Charge transfer with seven strictly correlated electrons on 9 sites of a triangular lattice

A finite lattice model has seven electrons, at most two per site. Along two unit vectors at 60°, the sites are A (0,0), B (0,1), C (5,0), D (4,1), E (5,1), F (2,2), G (3,2), H (4,2), J (3,3):

  A         C
   B       D E
        F G H
           J

The Coulomb pair energy 60/r is rounded to w = 60, 35, 30, 23, 17, 17, 15, 14, 13, 12, 12, 11, 11 at squared distances r² = 1, 3, 4, 7, 12, 13, 16, 19, 21, 25, 27, 28, 31. A pair on one site has w = 120. For 0 ≤ x ≤ 1 the mean occupations are ρ = A x, B 0.1 + x, C 1.6 − x, D 1, E 1, F 0.5, G 0.8, H 1.3 − x, J 0.7. A plan is a mixture of configurations (lists of occupied sites) with these means, and V(x) is the least mean repulsion of any plan.

The pair energies are
    A   B   C   D   E   F   G   H   J
A 120  60  12  13  11  17  14  11  12
B     120  13  15  12  23  17  13  14
C         120  60  60  23  30  35  23
D             120  60  35  60  60  35
E                 120  23  35  60  30
F                     120  60  30  35
G                         120  60  60
H                             120  60
J                                 120

Lower bounds. For a potential u on the sites, let c be the least of repulsion minus summed u over the 2304 configurations. Averaging over a plan gives V(x) ≥ c + Σ u_i ρ_i(x), a line of slope u_A + u_B − u_C − u_H. Each u below is optimal at the stated x, and a configuration that attains c is in brackets.
1. At x = 0, u = (0, 11, 255, 287, 250, 129, 235, 292, 166) has c = 927 − 1611 = −684 (ACDEGHH) and Σuρ = 1694.4 − 536x, so V ≥ 1010.4 − 536x.
2. At x = 1, u = (0, 69, 29, 99, 59, 20, 80, 72, 20) has c = 738 − 448 = 290 (ABBDEGH) and Σuρ = 392.9 − 32x, so V ≥ 682.9 − 32x.
3. Lines 1 and 2 cross at x ≈ 0.65, where u = (0, 15, 100, 205, 135, 73, 166, 166, 101) has c = 711 − 787 = −76 (ABCDEGH) and Σuρ = 957.3 − 251x, so V ≥ 881.3 − 251x.
4. Lines 1 and 3 cross at x ≈ 0.45, where u = (0, 14, 184, 193, 160, 72, 165, 166, 101) has c = 711 − 882 = −171 (ABCDEGH) and Σuρ = 1103.3 − 336x, so V ≥ 932.3 − 336x.
5. Lines 2 and 3 cross at x ≈ 0.91, where u = (0, 69, 90, 160, 120, 73, 133, 133, 73) has c = 646 − 645 = 1 (ABCDEFH) and Σuρ = 797.8 − 154x, so V ≥ 798.8 − 154x.
6. Lines 1 and 4 cross at x ≈ 0.39, where u = (0, 11, 245, 254, 221, 117, 213, 227, 149) has c = 825 − 1333 = −508 (ACCDGHJ) and Σuρ = 1496.4 − 461x, so V ≥ 988.4 − 461x.
7. Lines 3 and 5 cross at x ≈ 0.85, where u = (0, 15, 94, 181, 122, 77, 137, 133, 73) has c = 646 − 622 = 24 (ABCDEFH) and Σuρ = 827 − 212x, so V ≥ 851 − 212x.
8. Lines 1 and 6 cross at x ≈ 0.29, where u = (0, 11, 250, 282, 245, 129, 230, 287, 161) has c = 769 − 1423 = −654 (ACDEFGH) and Σuρ = 1662.4 − 526x, so V ≥ 1008.4 − 526x.
9. Lines 4 and 6 cross at x ≈ 0.45, where u = (0, 14, 245, 254, 221, 120, 213, 227, 149) has c = 769 − 1280 = −511 (ACDEFGH) and Σuρ = 1498.2 − 458x, so V ≥ 987.2 − 458x.
10. Lines 3 and 7 cross at x ≈ 0.78, where u = (0, 15, 95, 200, 130, 73, 161, 161, 96) has c = 711 − 762 = −51 (ABCDEGH) and Σuρ = 925.3 − 241x, so V ≥ 874.3 − 241x.
11. Lines 6 and 8 cross at x ≈ 0.31, where u = (0, 11, 250, 259, 226, 122, 223, 232, 154) has c = 825 − 1368 = −543 (ACCDGHJ) and Σuρ = 1534.9 − 471x, so V ≥ 991.9 − 471x.
12. Lines 7 and 10 cross at x ≈ 0.80, where u = (0, 15, 95, 183, 123, 77, 138, 134, 73) has c = 646 − 627 = 19 (ABCDEFH) and Σuρ = 833.7 − 214x, so V ≥ 852.7 − 214x.

Upper bounds. At both ends, and wherever the highest line changes, a plan attains it:
x = 0: 0.4 CCDEGHJ + 0.3 CDEFGHH + 0.2 CCDEFHJ + 0.1 BCDEGHJ costs 0.4·1056 + 0.3·1056 + 0.2·950 + 0.1·812 = 1010.4.
Lines 1 and 8, x = 2/10 = 0.2: 0.3 BCDEGHJ + 0.2 ACDEGHJ + 0.2 CCDEFGH + 0.2 CCDEFHJ + 0.1 CDEFGHH costs 0.3·812 + 0.2·801 + 0.2·1019 + 0.2·950 + 0.1·1056 = 903.2.
Lines 8 and 11, x = 16.5/55 = 0.3: 0.4 BCDEGHJ + 0.2 ACDEFGH + 0.2 CCDEFHJ + 0.1 ACDEGHJ + 0.1 CCDEFGH costs 0.4·812 + 0.2·769 + 0.2·950 + 0.1·801 + 0.1·1019 = 850.6.
Lines 11 and 6, x = 3.5/10 = 0.35: 0.4 BCDEGHJ + 0.3 ACDEFGH + 0.2 CCDEFHJ + 0.05 ACDEGHJ + 0.05 BCCDEGJ costs 0.4·812 + 0.3·769 + 0.2·950 + 0.05·801 + 0.05·830 = 827.05.
Lines 6 and 9, x = 1.2/3 = 0.4: 0.4 BCDEGHJ + 0.3 ACDEFGH + 0.1 ACDEFHJ + 0.1 BCCDEGJ + 0.1 CCDEFHJ costs 0.4·812 + 0.3·769 + 0.1·705 + 0.1·830 + 0.1·950 = 804.
Lines 9 and 4, x = 54.9/122 = 0.45: 0.35 BCDEGHJ + 0.3 ACDEFGH + 0.15 ACDEFHJ + 0.15 BCCDEGJ + 0.05 BCDEFHJ costs 0.35·812 + 0.3·769 + 0.15·705 + 0.15·830 + 0.05·719 = 781.1.
Lines 4 and 3, x = 51/85 = 0.6: 0.3 ABCDEGJ + 0.3 ACDEFGH + 0.2 BCDEFHJ + 0.2 BCDEGHJ costs 0.3·646 + 0.3·769 + 0.2·719 + 0.2·812 = 730.7.
Lines 3 and 10, x = 7/10 = 0.7: 0.4 ABCDEGJ + 0.2 ACDEFGH + 0.2 BCDEFHJ + 0.1 ABDEGHJ + 0.1 BCDEFGH costs 0.4·646 + 0.2·769 + 0.2·719 + 0.1·712 + 0.1·784 = 705.6.
Lines 10 and 12, x = 21.6/27 = 0.8: 0.5 ABCDEGJ + 0.2 ABDEFGH + 0.2 BCDEFHJ + 0.1 ACDEFGH costs 0.5·646 + 0.2·689 + 0.2·719 + 0.1·769 = 681.5.
Lines 12 and 7, x = 1.7/2 = 0.85: 0.5 ABCDEGJ + 0.25 ABDEFGH + 0.15 BCDEFHJ + 0.05 ABCDEFH + 0.05 ACDEFGJ costs 0.5·646 + 0.25·689 + 0.15·719 + 0.05·646 + 0.05·708 = 670.8.
Lines 7 and 5, x = 52.2/58 = 0.9: 0.5 ABCDEGJ + 0.3 ABDEFGH + 0.1 ABCDEFJ + 0.1 BCDEFHJ costs 0.5·646 + 0.3·689 + 0.1·586 + 0.1·719 = 660.2.
Lines 5 and 2, x = 115.9/122 = 0.95: 0.45 ABCDEGJ + 0.3 ABDEFGH + 0.15 ABCDEFJ + 0.05 ABDEFHJ + 0.05 BBCDEGJ costs 0.45·646 + 0.3·689 + 0.15·586 + 0.05·629 + 0.05·715 = 652.5.
x = 1: 0.4 ABCDEGJ + 0.3 ABDEFGH + 0.2 ABCDEFJ + 0.1 ABBDEGJ costs 0.4·646 + 0.3·689 + 0.2·586 + 0.1·686 = 650.9.
Mixing neighbouring plans attains it in between, so V is exact throughout. Its greatest sag below its end-to-end chord is 67.53, and relative to that the largest gap was 83% with 2 lines, 19% with 3, 11% with 4 or 5, 4.3% with 6, 1.4% with 7, 1.1% with 8 or 9, 0.63% with 10 and 0.14% with 11.

At a kink two potentials are optimal, so their difference stops a combination of counts n from fluctuating:
x | slope | in every optimal plan
0.2 | −536 → −526 | n(ABF) = 1
0.3 | −526 → −471 | 7n(ABC) − 12n(E) − 16n(D) − 48n(H) = −62, and also n(H) = 1
0.35 | −471 → −461 | n(AB) − n(G) = 0
0.4 | −461 → −458 | n(BF) = 1
0.45 | −458 → −336 | 61n(AB) + 13n(FGJ) = 87
0.6 | −336 → −251 | 12n(D) + n(BFG) − 25n(E) − 84n(C) = −95, and also n(C) = 1
0.7 | −251 → −241 | n(ABF) = 2
0.8 | −241 → −214 | 4n(F) − 7n(E) − 17n(D) − 23n(GJ) − 27n(H) = −70, and also n(GHJ) = 2
0.85 | −214 → −212 | n(ABFJ) − n(D) = 2
0.9 | −212 → −154 | 58n(B) + 4n(AHJ) + 2n(E) − 17n(D) = 51, and also n(B) = 1
0.95 | −154 → −32 | 61n(AB) + 8n(FGJ) = 138
For any bias b between −458 and −336, V(x) − bx is least at x = 0.45.